Quantum free energy of a tilted sextic well at T = 1

With ħ and Boltzmann's constant 1, H = p²/2 + V on the whole line, and V = x⁶ − 2x² + (1/2)x. Bound F = −T ln Z, where Z = tr e^(−H/T).

Bounds are rounded outwards (lower ones down, upper ones up), and the gaps between them come from the printed numbers, unless stated otherwise.

Take a Gaussian state centred at −1/7 with variances 2/7 in x and 4/3 in p. By Wick, ⟨x⁶⟩ ≈ 0.4266165 and ⟨x²⟩ ≈ 0.30612245, so ⟨H⟩ ≈ 0.6666667 + 0.4266165 − 0.6122449 − 0.0714286 ≈ 0.409610. The variances' product is (n + ½)² = 8/21, and that Bose occupation n gives the entropy S = (n + 1)ln(n + 1) − n ln n ≈ 0.375106. Any state has ⟨H⟩ − TS ≥ F (Gibbs–Bogoliubov), so F ≤ 0.0346.

Oscillator states |n⟩ of frequency 17/8 about −1/8 have ⟨H⟩ ≈ 0.260533n³ + 0.468655n² + 0.721968n + 0.202105, whose lowest values are 0.202, 1.653, 5.605, 13.620, 27.263. By Peierls's inequality their Boltzmann factors sum to at most Z, so all those with n ≤ 39 together give F ≤ −0.0120.

From below, V = (46/75)x² + (1/2)x − 5488/3375 + P with P = (x² + 28/15)(x² − 14/15)² ≥ 0. Dropping P lowers every level, and leaves a harmonic well with floor −1.7280 at −75/184 and ω² = 92/75. The floor plus T ln(2 sinh(ω/2T)), about −1.7280 + 0.1527, gives F ≥ −1.5753.

Golden–Thompson, tr e^(A+B) ≤ tr e^A e^B, puts F above its classical value: Z ≤ √(T/2π) ∫e^(−V/T). The first factor is 0.39894, and interval arithmetic puts the integral at most 4.878, so F ≥ −0.6658. Keeping ω²(x + 1/3)²/2 with the kinetic energy, for ω = 4/3, Mehler's kernel gives Z ≤ √(ω/(2π sinh(ω/T))) ∫exp((κ(x + 1/3)² − V)/T) with κ = ω²/2 − Tω tanh(ω/2T) ≈ 0.1118. The first factor is 0.34674, and with κ unrounded the integral is at most 5.192, so F ≥ −0.5880.

Jensen's inequality for paths about their centroid (Feynman–Hibbs) smears V with variance 1/(12T) = 1/12 into x⁶ + (5/4)x⁴ − (27/16)x² + (1/2)x − 91/576. The same formula then bounds Z from below, with an integral of at least 3.08284, so F ≤ −0.2069. Binding paths to their centroid with frequency ω = 3 (Feynman–Kleinert) cuts the variance to v = (T/ω²)(u coth u − 1) ≈ 0.07302, where u = ω/2T, and adds T ln(sinh u/u) − ω²v/2 ≈ 0.0217. The potential is then about x⁶ + 1.095x⁴ − 1.760x² + 0.5x − 0.1185. Unrounded, it gives an integral of at least 3.1699, so F ≤ −0.2347.

Another split, picked for its gap in a larger basis, is V = (19/3)x² + (1/2)x − 250/27 + P with P = (x² + 10/3)(x² − 5/3)². Now keep P, and let Π project on the harmonic well's lowest states. The levels of ΠHΠ bound F from above. Replacing P by the smaller PΠ(ΠPΠ)⁻¹ΠP (Bazley–Fox) bounds it from below, and changes only finitely many harmonic levels, so the rest sum exactly. Gaps are relative to the estimated mean energy above V's minimum, Δ ≈ 1.86.
states | F ≥ | F ≤ | gap/Δ | time
2 | −1.456 | 0.402 | 99.9% | <0.01 s
4 | −0.312 | −0.223 | 4.8% | <0.01 s
6 | −0.299 | −0.255 | 2.4% | <0.01 s
8 | −0.2860 | −0.2806 | 0.29% | <0.01 s
12 | −0.28453 | −0.28398 | 0.030% | <0.01 s
16 | −0.284348 | −0.284283 | 0.0035% | <0.01 s
24 | −0.2843320 | −0.2843312 | 4.3×10⁻⁵% | <0.01 s
With 8 states the first levels lie in [−0.031, −0.026], [1.280, 1.289], [3.83, 3.89], [7.03, 7.10], [10.58, 11.51]. With the first split, 12 states would leave an unrounded gap of 5.2% of Δ.

These are the bounds on F over a range of temperatures, with each simple method's parameters chosen anew.
T | harmonic: F ≥ | classical: F ≥ | Mehler: F ≥ | 24 states | Gaussian: F ≤ | Peierls: F ≤ | Hibbs: F ≤ | Kleinert: F ≤
4 | −5.854 | −3.666 | −3.602 | [−3.477, −3.476] | −2.673 | −3.020 | −3.469 | −3.471
2 | −2.715 | −1.350 | −1.281 | [−1.087, −1.086] | −0.591 | −0.750 | −1.062 | −1.069
1 | −1.576 | −0.666 | −0.588 | [−0.285, −0.284] | 0.035 | −0.012 | −0.206 | −0.234
1/2 | −1.220 | −0.633 | −0.533 | [−0.065, −0.064] | 0.164 | 0.162 | 0.132 | 0.046
1/4 | −1.146 | −0.859 | −0.698 | [−0.031, −0.030] | 0.173 | 0.173 | 0.463 | 0.139